Choosing N-representability conditions beyond P, Q and G: 8 electrons in 7 orbitals of the cation [NH2+]=O with its N–O bond stretched to 1.35 Å

The cation H₂NO⁺ (SMILES [NH2+]=O), with its N–O bond stretched from 1.16 to 1.35 Å. It lies in the yz plane. Bond lengths in Å: N–H3 1.06. We keep 8 electrons in 7 localized RHF/def2-SVP orbitals, and freeze the other 8. Filled in the mean field: 1 = σ(N–H3), 2 = py(O), 3 = σ(N–O), 4 = πx(N–O). Empty: 5 = πx*(N–O), 6 = σ*(N–O), 7 = σ*(N–H3).

H = Σ h_pq E_pq + ½ Σ (pq|rs)(E_pq E_rs − δ_qr E_ps), where E_pq = a_p†a_q + b_p†b_q, and a and b annihilate up and down electrons. Our bounds are for this finite model, defined by these rounded integrals, with h_pq = h_qp, (pq|rs) = (qp|rs) = (rs|pq) and all others zero. Repulsion integrals under 15 were replaced by their mean field. All energies are in millihartree.
h11 = −4480, h22 = −4560, h33 = −5496, h44 = −4433, h55 = −4356, h66 = −4444, h77 = −3170, h12 = 92, h13 = −187, h16 = −182, h17 = −566, h23 = 34, h27 = −2, h36 = 124, h37 = 21, h45 = 135, h67 = −52
(11|11) = 808, (11|22) = 306, (11|33) = 470, (11|44) = 458, (11|55) = 450, (11|66) = 485, (11|77) = 669, (22|22) = 821, (22|33) = 623, (22|44) = 511, (22|55) = 575, (22|66) = 621, (22|77) = 279, (33|33) = 830, (33|44) = 589, (33|55) = 593, (33|66) = 751, (33|77) = 408, (44|44) = 539, (44|55) = 555, (44|66) = 576, (44|77) = 392, (55|55) = 598, (55|66) = 602, (55|77) = 386, (66|66) = 738, (66|77) = 418, (77|77) = 654
(13|13) = 19, (14|14) = 30, (15|15) = 30, (16|16) = 28, (17|17) = 158, (23|23) = 41, (24|24) = 18, (25|25) = 24, (26|26) = 33, (34|34) = 53, (35|35) = 23, (36|36) = 210, (37|37) = 15, (45|45) = 204, (46|46) = 30, (56|56) = 37, (67|67) = 19
(11|17) = 80, (11|23) = −17, (11|27) = −21, (11|36) = 127, (11|37) = 22, (11|45) = 154, (22|16) = 31, (22|17) = 44, (22|27) = 43, (22|36) = −182, (22|37) = −16, (22|45) = −189, (33|12) = −16, (33|13) = 30, (33|16) = 41, (33|17) = 110, (33|36) = −26, (33|37) = −17, (33|45) = −27, (44|13) = 16, (44|16) = 20, (44|17) = 96, (55|16) = 18, (55|17) = 98, (55|27) = 18, (55|36) = −35, (55|45) = −42, (66|13) = 20, (66|16) = 30, (66|17) = 119, (66|27) = 16, (66|36) = −28, (66|37) = −17, (66|45) = −25, (77|27) = −25, (77|36) = 100, (77|37) = 21, (77|45) = 116
(13|16) = 21, (13|17) = 16, (14|15) = 30, (14|34) = 16, (14|47) = 15, (14|57) = 17, (15|34) = 16, (15|47) = 16, (15|57) = 18, (16|67) = 18, (17|36) = 51, (17|45) = 52, (23|26) = −32, (24|25) = −20, (27|36) = −22, (27|45) = −23, (34|56) = 40, (35|46) = 26, (36|45) = 162

How cheaply can we bound the energy E of the lowest singlet to within 1.5? The variational 2-RDM (two-electron reduced density matrix) lower bound, or bootstrap, is a semidefinite program. Its unknowns are the one- and two-body moments (expectation values), and it minimizes ⟨H⟩ under conditions that the true state meets. The moments that it finds, the minimizer, need not be those of any state. They can be taken real, and averaged over spin rotations and the changes of orbitals' signs that leave H unchanged. We start with the sum rules ⟨N⟩ = 8, ⟨E_pq N⟩ = 8⟨E_pq⟩ and ⟨S²⟩ = 0, and with ⟨O†O⟩ ≥ 0 for every O that removes two electrons (the P condition), adds two (Q) or moves one (G). At each step we try further conditions, going on to larger ones, up to a limit, if none gains much. We shortlist them by their results, and from that list keep the cheapest that meets the target, or else the cheapest that gains at least three quarters as much as the best.

For orbital 1, say, α1 = a1†a1, β1 = b1†b1, α1′ = 1 − α1, n1 = E11, m1 = 2 − n1, S1 is its spin, and z1, s1 and d1 project on zero, single and double occupation. A configuration lists the number of electrons in each orbital. The upper bound comes from a truncated configuration-interaction (CI) trial state, here multireference CISD (up to two electrons moved from 2222000, 2220200 or 2211110), at −23574.16. Its main configurations, with their weights rounded down, are 2222000 88.1%, 2220200 7.8%, 2211110 1.5%, 2202020 0.63%, 0222002 0.57%, 1221101 0.21%. We build several such states with the help of full CI, which is affordable here, and pick one with a small error. Full CI also guides the search, by showing how much is left to gain. Numbers are computed in floating point unless they are called proved. Proved bounds are rounded outwards. Unproved energies and gains can be off by 1 in their last digit, as we round them so that they add up. Working uses the printed numbers, an expectation value given without working uses the unrounded moments, and a 0 may be a small number rounded.

Step 1. P, Q and G give −23588.00, which leaves a gap of 13.84. We show a few of the moments, rounded, in units of 10⁻³. We mostly pick ones that differ a lot from the trial state's, or that a test below depends on.
moment | meaning | trial state | minimizer
d6 | σ*(N–O) doubly occupied | 9 | 14
m2 | holes in py(O) | 5 | 26
n5 | electrons in πx*(N–O) | 186 | 217
m2n5 | holes in py(O) times electrons in πx*(N–O) | 6 | 38
m4n5 | holes in πx(N–O) times electrons in πx*(N–O) | 345 | 376
S4·S6 | spin correlation of πx(N–O) and σ*(N–O) | 4 | 8
E53E64 | electrons from σ(N–O) to πx*(N–O) and from πx(N–O) to σ*(N–O) | 0 | −29
Against the trial state, the minimizer changes the terms of H that move no electrons by +18.8. Among the others, it saves most on moving two electrons from σ(N–O) and πx(N–O) to πx*(N–O) and σ*(N–O) (−7.5), then a pair from σ(N–H3) to σ*(N–H3) (−5.2), then a pair from σ(N–O) to σ*(N–O) (−4.2).
With K = n5 + n6 + n7 electrons excited, ⟨K(K − 1)⟩/⟨K⟩ would be 1 for double excitations alone. It is 1.09 in the trial state and 1.54 in the minimizer, whose excitations come in larger bunches.

Erdahl's T1 condition is ⟨O†O + OO†⟩ ≥ 0 for any sum O of products of three annihilators. The three-body terms cancel. T2 is like T1, but for products of a creator followed by two annihilators. The negative eigenvalues of the whole T1 matrix, over spin orbitals, add up to −226 in those units, with most weight on products of the orbitals 147 (9%), 137 (6%), 157 (5%) and 167 (5%). Those of T2 add up to −1368, led by 5†17 (3%), 4†45 (2%), 5†36 (2%) and 4†17 (2%).

To find the numbered tests, we scan thousands of simple inequalities at the minimizer, and pick a few that it breaks, favouring short ones with a large estimated gain.

(1) An odd number of electrons in py(O) and πx(N–O) leaves a net spin. With Y = m2 + m4 − 2 n5 + 1 and T = S2 + S4, Y + 2Tz is odd, so its square is at least 1, and averaging over rotations gives 3Y² + 4T² ≥ 3.
⟨Y²⟩ = ⟨1 + 3 m2 + 3 m4 + 2 z2 + 2 z4 + 8 d5 + 2 m2m4 − 4 m2n5 − 4 m4n5⟩ = 1000 + 3(26) + 3(197) + 2(6) + 2(88) + 8(91) + 2(13) − 4(38) − 4(376) = 955
⟨T²⟩ = ⟨¾ s2 + ¾ s4 + 2 S2·S4⟩ = ¾(14) + ¾(21) + 2(−5) = 16.25
⟨3Y² + 4T² − 3⟩ = 3(955) + 4(16.25) − 3000 = −70, which is impossible. The trial state gives 45. Mixing in 70/115 ≈ 61% of the trial state would repair it, so alone it can close at most that much of the gap.

(2) W = 3 S5·S6 + 2 S3·S6 vanishes unless σ*(N–O) has an unpaired electron. If only orbital 5 has one too, W ≥ −9/4, and if only 3 has, W ≥ −3/2. If both have, W is 5/4 in the quartet and −5/4 ± ½√7 in the doublets. So, rounding down, W ≥ −(21/8) s6.
⟨(21/8) s6 + 3 S5·S6 + 2 S3·S6⟩ = (21/8)(18) + 3(−16) + 2(−10) = −20.75, which is impossible. The trial state gives 4.1. So alone it can close at most 20.75/24.85 ≈ 84% of the gap.

(3) The spin of πx(N–O) can couple to σ*(N–O) only while that holds one electron, and S4·S6 is −¾ in a singlet and ¼ in a triplet. So S4·S6 ≤ ¼ s6.
⟨¼ s6 − S4·S6⟩ = ¼(18) − 8 = −3.5, which is impossible. The trial state gives 0.5.

T2′ extends T2 by letting each of its two squares add its own single annihilators, on any of the same orbitals, to O. Braces limit O to some orbitals. Three sets in braces give the orbitals for each of O's three factors. Doublet or quartet limits O to that spin. We can ask that a few orbitals have a positive reduced density matrix, with only the electron numbers and spins that the other orbitals can complete. Its higher moments are new unknowns, shared with any other condition on those orbitals.
A condition's cost is its number of Lagrange multipliers: one for an equation or inequality, and r(r + 1)/2 for each spin block with r rows, which makes 3724 for P, Q and G. Its least eigenvalue is that of its matrix at the current minimizer, in the moments' units, with a row for each distinct product of operators. Its gain is the rise in the bound when we add it and solve again. A density matrix has a row for each allowed state. Higher moments are chosen to make the least eigenvalue as large as possible, even where kept conditions share them.
To search for good orbitals for a type of condition, we estimate the gains of many choices, solve with up to three of the most promising, and list the best. Other candidates may just take the orbitals of a numbered test. In all we solve with 15 conditions, and list 9.
condition | cost | least eigenvalue | gain
(2) alone | 1 | – | 0.69
(1) alone | 1 | – | 0.19
(3) alone | 1 | – | 0.26
(1) for every choice of orbitals | 105 | – | 0.19
doublet T2 on {1,7}†{1,7}{4,5} | 136 | −4.9 | 0.88
(2) for every choice of orbitals | 210 | – | 0.85
T1 on {1,4,5,7} | 220 | −4.2 | 1.02
density matrices of {3,4,6}, {3,5,6} and {4,5,6} | 315 | −0.57 | 1.82
T2′ on {3,4,5,6}†{6}{3,4,5,6} | 744 | −8.0 | 2.05
We keep the density matrices of {3,4,6}, {3,5,6} and {4,5,6}, and the gap falls to 12.02.

Step 2. The unit is now 10⁻⁴.
moment | meaning | trial state | minimizer
d7 | σ*(N–H3) doubly occupied | 65 | 103
m2 | holes in py(O) | 52 | 211
z1 | σ(N–H3) empty | 67 | 111
n5n7 | electrons in πx*(N–O) times electrons in σ*(N–H3) | 62 | 332
E71² | a pair from σ(N–H3) to σ*(N–H3) | −1579 | −1890
⟨K(K − 1)⟩/⟨K⟩ is 1.49, against 1.09 in the trial state.

The negative eigenvalues of T1 add up to −2064, led by 147 (12%), 137 (8%), 247 (5%) and 156 (4%). Those of T2 add up to −11927, led by 5†17 (4%), 4†45 (2%), 5†47 (2%) and 7†47 (2%).

(4) The spin of πx*(N–O) can couple to σ*(N–H3) only while that holds one electron. So S5·S7 ≥ −¾ s7.
⟨¾ s7 + S5·S7⟩ = ¾(39) + (−47) = −17.75, which is impossible. The trial state gives 19.8. So alone it can close at most 17.75/37.55 ≈ 47% of the gap.

(5) This tests the amplitude for moving two electrons from σ(N–H3) and πx*(N–O) to πx(N–O) and σ*(N–H3) with the T2 operators u = b1†a1a7 and v = b4†a1a5, writing (u,v) for ⟨u†v + vu†⟩.
(u,u) = ⟨α1β1′α7 + α1′β1α7′⟩ = ⟨½ m1 − z1 + ⅔ S1·S7⟩ = ½(239) − 111 + ⅔(−6) = 4.5
(v,v) = ⟨α1β4′α5 + α1′β4α5′⟩ = ⟨½ m1 − ¼ m1m4 − ¼ m1n5 + ¼ m4n5 + ⅓ S1·S4 + ⅓ S1·S5 + ⅓ S4·S5⟩ = ½(239) − ¼(158) − ¼(279) + ¼(3706) + ⅓(−14) + ⅓(13) + ⅓(−81) ≈ 909
(u,v) = ⟨−a7†b4†b1a5⟩ = ⟨−⅓ E41E75 − ⅙ E71E45⟩ = −⅓(−540) − ⅙(251) ≈ 138
For O = 7u − v, (O,O) = 49(4.5) + 909 − 14(138) = −802.5, which is impossible. The trial state gives 351.

We solve with 23 conditions, and list 12. From a long list like this one we also drop some at random, but never the best of all.
condition | cost | least eigenvalue | gain
(4) alone | 1 | – | 0.08
(5) with any coefficients | 3 | −16 | 0.55
density matrix of {5,7} | 15 | −3.0 | 0.08
T2 on {1,4}†{1}{5,7} | 46 | −16 | 0.55
density matrices of {1,2,7}, {1,5,7} and {1,6,7} | 315 | −5.7 | 1.53
density matrices of {1,2,7}, {1,5,7}, {1,6,7} and {2,5,7} | 420 | −5.7 | 1.56
doublet T2 on {1,3,7}†{4,5}{1,6,7} | 666 | −49 | 1.08
T2′ on {1,2,7}†{1,7}{4,5} | 673 | −52 | 1.57
T2′ on {3,4,5,6}†{6}{3,4,5,6} | 744 | −23 | 0.44
T1 on {1,2,4,5,7} | 875 | −63 | 2.51
T1 on {1,7}{5,6,7}{1,2,3,4,5,6} | 1516 | −60 | 3.76
quartet T2 on {1,3,4,7}†{1,3,4,5,6}{3,4,5,6,7} | 1830 | −35 | 2.41
We keep T1 on {1,7}{5,6,7}{1,2,3,4,5,6}, and the gap falls to 8.26.

Step 3.
moment | meaning | trial state | minimizer
m2 | holes in py(O) | 52 | 162
z3 | σ(N–O) empty | 81 | 102
m2n7 | holes in py(O) times electrons in σ*(N–H3) | 15 | 188
E63² | a pair from σ(N–O) to σ*(N–O) | −1731 | −1951
E34E65 | electrons from πx(N–O) to σ(N–O) and from πx*(N–O) to σ*(N–O) | −62 | −106
⟨K(K − 1)⟩/⟨K⟩ is 1.36, against 1.09 in the trial state.

The negative eigenvalues of T1 add up to −831, led by 356 (7%), 456 (7%), 455 (6%) and 366 (5%). Those of T2 add up to −5914, led by 5†45 (3%), 4†45 (3%), 4†36 (3%) and 1†27 (2%).

(6) This tests the amplitude for moving two electrons from σ(N–O) and πx*(N–O) to πx(N–O) and σ*(N–O) with the T2 operators u = b3†a3a5, v = b4†a3a6, w = b3†a4a6 and x = b6†a3a4.
(u,u) = ⟨α3β3′α5 + α3′β3α5′⟩ = ⟨½ m3 − z3 + ⅔ S3·S5⟩ = 114
(v,v) = ⟨α3β4′α6 + α3′β4α6′⟩ = ⟨½ m3 − ¼ m3m4 − ¼ m3n6 + ¼ m4n6 + ⅓ S3·S4 + ⅓ S3·S6 + ⅓ S4·S6⟩ = 7
(w,w) = ⟨β3′α4α6 + β3α4′α6′⟩ = ⟨½ m4 − ¼ m3m4 + ¼ m3n6 − ¼ m4n6 + ⅓ S3·S4 + ⅓ S3·S6 + ⅓ S4·S6⟩ = 935
(x,x) = ⟨α3α4β6′ + α3′α4′β6⟩ = ⟨1 − ½ m3 − ½ m4 − ½ n6 + ¼ m3m4 + ¼ m3n6 + ¼ m4n6 + ⅓ S3·S4 + ⅓ S3·S6 + ⅓ S4·S6⟩ = 8869
(u,v) = ⟨−a6†b3†b4a5⟩ = ⟨−⅓ E34E65 − ⅙ E64E35⟩ = 45
(u,w) = ⟨a4†a6†a5a3⟩ = ⟨⅙ E43E65 − ⅙ E63E45⟩ = −292
(u,x) = ⟨−a5†b6†b3a4⟩ = ⟨−⅙ E53E64 − ⅓ E63E54⟩ = 732
(v,w) = ⟨−a4†b4†b3a3⟩ = ⟨−½ E43²⟩ = −44
(v,x) = ⟨−a6†b6†b4a4⟩ = ⟨−½ E64²⟩ = 218
(w,x) = ⟨a6†b6†b3a3⟩ = ⟨½ E63²⟩ = −975
For O = 19u − 17v + 4w − x, (O,O) = 361(114) + 289(7) + 16(935) + 8869 − 646(45) + 152(−292) − 38(732) − 136(−44) + 34(218) − 8(−975) = −13068, which is impossible. The trial state gives 4593. So alone it can close at most 13068/17661 ≈ 74% of the gap.

Three-positivity is ⟨O†O⟩ ≥ 0 for every O with terms of degree one and three, with the three-body moments as new unknowns.
We solve with 12 conditions, and list 8.
condition | cost | least eigenvalue | gain
(6) alone | 1 | – | 0.48
density matrices of {1,2,7}, {1,4,7}, {1,5,7} and {2,3,6} | 420 | −2.6 | 0.50
T1 on {2,3,4,5,6} | 875 | −49 | 1.25
T1 on {1,2,4,5,7} | 875 | −19 | 0.33
density matrix of {3,4,5,6} | 902 | −1.7 | 1.74
three-positivity on {1,2,7} | 1094 | −25 | 0.19
T2′ on {3,4,5,6}†{3,6}{3,4,5,6} | 1806 | −40 | 1.10
doublet T2 on {3,4,5,6}†{3,4,6}{3,4,5,6} | 1830 | −71 | 1.20
The last addition has cut the gain of T1 on {1,2,4,5,7} from 2.51 to 0.33. We keep the density matrix of {3,4,5,6}, and the gap falls to 6.52.

Step 4.
moment | meaning | trial state | minimizer
m2 | holes in py(O) | 52 | 168
m2n7 | holes in py(O) times electrons in σ*(N–H3) | 15 | 194
n5n7 | electrons in πx*(N–O) times electrons in σ*(N–H3) | 62 | 242
E54 | an electron from πx(N–O) to πx*(N–O) | −391 | −451
E63E54 | electrons from σ(N–O) to σ*(N–O) and from πx(N–O) to πx*(N–O) | −2115 | −2252
Against the trial state, the minimizer changes the terms of H that move no electrons by +13.1. Among the others, it saves most on moving two electrons from σ(N–O) and πx(N–O) to πx*(N–O) and σ*(N–O) (−4.5), then an electron from πx(N–O) to πx*(N–O) (−3.1), then a pair from σ(N–H3) to σ*(N–H3) (−2.5).
⟨K(K − 1)⟩/⟨K⟩ is 1.29, against 1.09 in the trial state.

The negative eigenvalues of T1 add up to −679, led by 356 (9%), 127 (7%), 147 (6%) and 277 (6%). Those of T2 add up to −4644, led by 5†17 (3%), 1†27 (3%), 5†45 (3%) and 1†15 (2%).

We solve with 15 conditions, and list 8.
condition | cost | least eigenvalue | gain
density matrices of {1,2,7}, {1,3,5}, {1,5,7} and {2,3,6} | 420 | −2.6 | 0.45
T2′ on {1,4,5}†{7}{1,4,5,7} | 480 | −7.8 | 0.04
T1 on {2,3,4,5,6} | 875 | −8.7 | 0.10
T1 on {1,2,3,6,7} | 875 | −25 | 0.54
density matrices of {1,2,3,6} and {1,4,5,7} | 1804 | −0.70 | 1.65
doublet T2 on {1,2,3,6,7}†{4,5}{1,2,7} | 1830 | −23 | 0.59
T1 on {1,2,3,4,5,7} | 2695 | −26 | 0.80
T2 on {1,2,4,5,7}†{1,7}{1,2,4,5,7} | 3870 | −31 | 0.64
We keep the density matrices of {1,2,3,6} and {1,4,5,7}, and the gap falls to 4.87.

Step 5.
moment | meaning | trial state | minimizer
m2 | holes in py(O) | 52 | 123
m1n6 | holes in σ(N–H3) times electrons in σ*(N–O) | 21 | 110
n6n7 | electrons in σ*(N–O) times electrons in σ*(N–H3) | 18 | 112
E63E54 | electrons from σ(N–O) to σ*(N–O) and from πx(N–O) to πx*(N–O) | −2115 | −2247
E72E54 | electrons from py(O) to σ*(N–H3) and from πx(N–O) to πx*(N–O) | 454 | 902

The negative eigenvalues of T1 add up to −305, led by 157 (10%), 147 (8%), 455 (8%) and 137 (6%). Those of T2 add up to −2146, led by 4†45 (4%), 5†45 (3%), 5†17 (3%) and 4†17 (3%).

We solve with 15 conditions, and list 11.
condition | cost | least eigenvalue | gain
density matrices of {1,2,4}, {1,2,5}, {1,2,7} and {1,3,4} | 420 | −0.68 | 0.14
three-positivity on {1,2,7} | 1094 | −3.3 | 0.07
T2′ on {1,3,4}†{1,3,4}{4,5,6,7} | 3882 | −4.8 | 0.06
doublet T2 on {1,2,3,4,5,7}†{1,7}{1,2,4,5} | 4095 | −8.6 | 0.13
all of T1 | 6958 | −18 | 1.03
quartet T2 on {1,3,4,5,6,7}†{1,3,4,5,6,7}{2,3,4,5,6,7} | 8001 | −15 | 0.76
doublet T2 on {1,3,4,5,6}†{1,3,4,5}{4,5,6,7} | 9870 | −14 | 0.22
T2′ on {1,2,3,6,7} | 10455 | −21 | 0.48
three-positivity on {1,2,3,6,7} | 21330 | −20 | 1.25
T2 on {1,2,3,4,5,6}†{4,5,6,7}{1,2,3,4,5} | 28689 | −29 | 0.85
all of T2′ | 74781 | −62 | 3.82
We keep all of T2′, and the gap falls to 1.05.

These five additions cost 79318, and meet the target. Leaving out each addition in turn would lose 0.00, 0.00, 0.00, 0.00 and 3.82. So the density matrices of {1,2,3,6} and {1,4,5,7}, the costliest that the target can spare, could now be dropped, which would save 1804 and leave a gap of 1.05. For comparison, P, Q and G would leave 5.71 with all of T1 at a cost of 6958.

For the conditions that we kept, the Lagrange multipliers write H as a constant plus terms with nonnegative expectation values (a sum-of-squares certificate, too long to print). Rounding them and the trial state, checking in exact arithmetic and rounding the result outwards proves −23575.21 ≤ E ≤ −23574.15.
Evaluating the certificate in the trial state shows where the remaining gap is, rounded so as to add up: 0.03 in P, 0.03 in Q, 0.33 in G and 0.66 in all of T2′. The other conditions have under 0.01 each. Full CI gives −23574.61, so 0.45 of the gap is the trial state's own error.